The occupation of 9a″ in pyrrolidine from density matrices under an energy cap

Pyrrolidine, C₄H₉N, has the SMILES C1CCNC1, whose order numbers its heavy atoms. The conformer taken has these (x, y, z) in Å and their images under x → −x: C1 (0.78, −0.17, −0.94), C3 (−1.16, 0.13, 0.53), N4 (0, −0.37, 1.28), H on C1 (1.20, 0.57, −1.62), H on C1 (1.16, −1.15, −1.24), H on C3 (−2.07, −0.39, 0.85), H on C3 (−1.33, 1.21, 0.66), H on N4 (0, −0.04, 2.24). Ĥ is the Coulomb Hamiltonian of 8 electrons (32 more are frozen) in 8 orbitals: 7a″² 11a′² 8a″² 12a′² of Hartree–Fock (RHF) in cc-pVDZ, and the span of their 4 most occupied MP2 natural virtuals. Its rounded integrals define a finite-basis problem, not the continuum one. Energies are in mEh, with totals counted from E(RHF) = −211.161 Eh. The Fock levels are 7a″ −476 (25% on H), 11a′ −467, 8a″ −455 (49% on H), 12a′ −366 (72% on N4), 9a″ 577, 13a′ 579, 10a″ 676 and 14a′ 884. Percentages are uncertified weights of orbitals on atoms (all H together) and, below, of vectors in excitations i → a of the RHF determinant (only the largest are listed).

ψ is the lowest of 900 ¹A′ states (in Cs), and A is the occupation of 9a″, the number of electrons in that orbital. Operators are projected on these states. Enclose ⟨A⟩ in ψ by semidefinite programs over the 580 elements of the one- and two-electron density matrices, given the electron number N, the spin S and an upper bound U on the energy. Bounds are rounded outwards. Widths are taken from the printed bounds; other table entries, intermediate steps and diagnostics use unrounded values.

The one-electron matrix of A has the rounded eigenvalues 0 (×7), 1. Filling the unrounded ones from either end with 4 pairs gives A₋ = 0 ≤ A ≤ A₊ = 2. Every state has ⟨O†O⟩ ≥ 0 for O ~ aa (D), a†a† (Q) and a†a (G), and ⟨O†O + OO†⟩ ≥ 0 for aaa (T1) and a†aa (T2). For O ~ a†a that keep its spin and spatial symmetry, the eigenstate ψ also obeys 12 Brillouin equations ⟨[Ĥ, O]⟩ = 0 (B) and, being the lowest, stability, ⟨[O†, [Ĥ, O]]⟩ ≥ 0 (St). So ⟨A⟩ lies between the extremes of A over all density matrices that pass these tests and have ⟨Ĥ⟩ ≤ U; no gap is needed. With U = −22.77, from full CI, verified dual solutions give these intervals, whose widths are in units of 0.00915, the distance from RHF's 0 to the uncertified true 0.00915:
conditions | largest block | seconds | energy ≥ | ⟨A⟩ | width
D and occupations ≤ 2 | 20 | 0.26 | −1169 | [A₋, A₊] | 220
DQ | 20 | 0.40 | −65 | [A₋, 0.12] | 13
DQG | 32 | 0.87 | −24.8 | [0.002, 0.023] | 2.3
DQG + B | 32 | 1.1 | −24.8 | [0.002, 0.023] | 2.3
DQG + T1 + T2 | 256 | 41 | −22.791 | [0.0082, 0.0102] | 0.22
DQG + T1 + T2 + B | 256 | 32 | −22.791 | [0.0082, 0.0102] | 0.22

B removes under 3% of the DQG width. It cannot raise the energy bound, since the relaxed set is closed under orbital rotations. T1 and T2 take the distance from that bound to U from 2.03 to 0.021, for which a square-root law predicts a width of 0.021×√(0.021/2.03) ≈ 0.0021; it is 0.002. Keeping occupations between 0 and 2, DQG + B gives [0.000, 0.034] without D, [0.002, 0.026] without Q and [A₋, 0.12] without G.

On states of this N and S, with the squares O†O sorted by O's spin, the DQG certificates read, with rounded multipliers, A − 0.002 ⪰ 0.00128(U − Ĥ) + squares, whose mean in ψ includes 43% from singlet G, 28% from triplet G and 15% from singlet D; and 0.023 − A ⪰ 0.00383(U − Ĥ) + squares, whose mean in ψ includes 51% from singlet G, 18% from triplet G and 17% from singlet D. DQG's extreme one-electron density matrices (uncertified) differ most in:
element | of A | at the minimum | in ψ | at the maximum
9a″ | 1 | 0.003 | 0.009 | 0.022
11a′ | 0 | 1.993 | 1.987 | 1.975
11a′–13a′ | 0 | −0.001 | 0.002 | 0.006
8a″–9a″ | 0 | 0.001 | 0.002 | 0.003
The minimum has |⟨[Ĥ, O]⟩| = 1.8 for the rotation of 9a″ into 10a″, and a violated doublet T2 condition, led by a†(13a′) a(10a″) a(7a″). The maximum has |⟨[Ĥ, O]⟩| = 1.8 for the rotation of 8a″ into 9a″, and a violated doublet T2 condition, led by a†(13a′) a(10a″) a(7a″).

Looser caps give these intervals, beside the extremes over genuine states under the same cap:
cap U | all ¹A′ states (uncertified) | DQG | DQG + B | DQG + B + St
none | – | [A₋, A₊] | [A₋, A₊] | [A₋, A₊]
0 (RHF) | [0.000, 0.072] | [A₋, 0.078] | [A₋, 0.078] | [A₋, 0.078]
−22.5 (CISD) | [0.0059, 0.0131] | [0.002, 0.024] | [0.002, 0.024] | [0.002, 0.024]
−22.77 (full CI) | [0.0086, 0.0097] | [0.002, 0.023] | [0.002, 0.023] | [0.002, 0.023]